Low levels of a potential that changes its power in six dimensions, bounded by tangent power laws

In the continuum in six dimensions, H = −∇² + V(r) (ħ = 1, mass ½), with V(r) = 4(1 + r²)^(1/4). A level (n,ℓ) has n radial nodes and angular momentum ℓ. Bound (0,0), (0,1), (1,0), (0,2), (1,1), (0,4), (2,1), (1,3) and (3,0), with errors relative to each level's kinetic energy.

Bounds are rounded outwards (lower ones down, upper ones up). Errors and gaps come from the printed numbers.

Here V′ = 2r/(1 + r²)^(3/4) is positive, and V″ = −(r² − 2)/(1 + r²)^(7/4). If V is a convex function of h(r), each tangent c + a h lies below V and bounds every level from below, by min–max. Concavity gives upper bounds. Any contact radius t is valid. The tables round the best t, and give the tangent's a and c, the level in the potential a h, and the bound that results. Errors are measured from the middle of the node count's intervals, in the last table.

For h = −1/r, rV″ + 2V′ = 3r(2 + r²)/(1 + r²)^(7/4) is positive, so V is convex in h. Then a = 2t³/(1 + t²)^(3/4) and c = 2(2 + 3t²)/(1 + t²)^(3/4). The Coulomb levels give E ≥ c − 0.25a²/N², with N = n + ℓ + 2.5. This is best where t³V′ = 2t⁴/(1 + t²)^(3/4) equals 2N².
level | N | t | a | c | level of a h | lower | error
(0,0) | 2.5 | 2.2 | 5.6688 | 8.7949 | −1.2854 | 7.50 | 25%
(0,1) | 3.5 | 2.8 | 8.564 | 9.956 | −1.497 | 8.45 | 18%
(1,0) | 3.5 | 2.8 | 8.564 | 9.956 | −1.497 | 8.45 | 49%
(0,2) | 4.5 | 3.4 | 11.782 | 10.996 | −1.714 | 9.28 | 13%
(1,1) | 4.5 | 3.4 | 11.782 | 10.996 | −1.714 | 9.28 | 38%
(0,4) | 6.5 | 4.5 | 18.414 | 12.680 | −2.006 | 10.67 | 9.3%
(2,1) | 5.5 | 4 | 15.29 | 11.944 | −1.932 | 10.01 | 50%
(1,3) | 6.5 | 4.5 | 18.414 | 12.680 | −2.006 | 10.67 | 26%
(3,0) | 5.5 | 4 | 15.29 | 11.944 | −1.932 | 10.01 | 68%

For h = r², rV″ − V′ = −3r³/(1 + r²)^(7/4) is negative, so V is concave in h. Then a = 1/(1 + t²)^(3/4) and c = (4 + 3t²)/(1 + t²)^(3/4). The oscillator gives E ≤ c + M√a, with M = 4n + 2ℓ + 6. This is best where t³V′ = 2t⁴/(1 + t²)^(3/4) equals 0.5M².
level | M | t | a | c | level of a h | upper | error
(0,0) | 6 | 2.5 | 0.2263 | 5.149 | 2.854 | 8.01 | 12%
(0,1) | 8 | 3.1 | 0.1701 | 5.585 | 3.299 | 8.89 | 9.8%
(1,0) | 10 | 3.7 | 0.1333 | 6.006 | 3.651 | 9.66 | 22%
(0,2) | 10 | 3.7 | 0.1333 | 6.006 | 3.651 | 9.66 | 7.9%
(1,1) | 12 | 4.3 | 0.1078 | 6.411 | 3.940 | 10.36 | 19%
(0,4) | 14 | 4.8 | 0.09211 | 6.735 | 4.249 | 10.99 | 6.0%
(2,1) | 16 | 5.3 | 0.07983 | 7.047 | 4.521 | 11.57 | 24%
(1,3) | 16 | 5.3 | 0.07983 | 7.047 | 4.521 | 11.57 | 15%
(3,0) | 18 | 5.8 | 0.07004 | 7.348 | 4.764 | 12.12 | 29%

For h = √r, rV″ + V′/2 = 3r/(1 + r²)^(7/4) is positive, so V is convex in h. Then a = 4t^(3/2)/(1 + t²)^(3/4) and c = 4/(1 + t²)^(3/4). By scaling, E ≥ c + ε a^(4/5), where ε is a node-count bound for −∇² + √r.
level | ε | t | a | c | level of a h | lower | error
(0,0) | 2.4885 | 2.4 | 3.54745 | 0.9541 | 6.8528 | 7.806 | 2.8%
(0,1) | 2.8118 | 3 | 3.6961 | 0.7113 | 8.0016 | 8.712 | 1.4%
(1,0) | 2.9914 | 3.4 | 3.7587 | 0.5995 | 8.6279 | 9.227 | 3.7%
(0,2) | 3.0874 | 3.6 | 3.7831 | 0.5539 | 8.9510 | 9.504 | 0.82%
(1,1) | 3.242 | 3.9 | 3.81346 | 0.4951 | 9.4595 | 9.954 | 2.2%
(0,4) | 3.5493 | 4.7 | 3.869357 | 0.37974 | 10.47741 | 10.8571 | 0.33%
(2,1) | 3.6044 | 4.8 | 3.87455 | 0.3684 | 10.6515 | 11.019 | 2.2%
(1,3) | 3.6735 | 5 | 3.88405 | 0.3474 | 10.8770 | 11.224 | 0.95%
(3,0) | 3.7412 | 5.2 | 3.89253 | 0.3283 | 11.0968 | 11.425 | 3.0%

A validated node count gives the true levels. They are shown with the gap between the best bounds above, the uncertified kinetic energy and mean radius, and the local power 1 + rV″/V′ there:
level | E between | envelope gap | ⟨T⟩ | ⟨r⟩ | power
(0,0) | 7.8438 and 7.8439 | 15% | 1.36 | 2.46 | 0.71
(0,1) | 8.7346 and 8.7347 | 11% | 1.59 | 3.07 | 0.64
(1,0) | 9.2895 and 9.2896 | 25% | 1.70 | 3.56 | 0.61
(0,2) | 9.5186 and 9.5187 | 8.8% | 1.78 | 3.65 | 0.60
(1,1) | 9.9953 and 9.9954 | 22% | 1.88 | 4.12 | 0.58
(0,4) | 10.86393 and 10.86394 | 6.4% | 2.09 | 4.75 | 0.56
(2,1) | 11.0663 and 11.0664 | 26% | 2.11 | 5.10 | 0.56
(1,3) | 11.2446 and 11.2447 | 16% | 2.17 | 5.18 | 0.55
(3,0) | 11.4903 and 11.4904 | 32% | 2.19 | 5.56 | 0.55

Of the eight steps between these levels in order of energy, the envelopes prove (0,0) < (0,1), (0,1) < (1,0), (0,2) < (1,1), (1,1) < (0,4) and (0,4) < (2,1).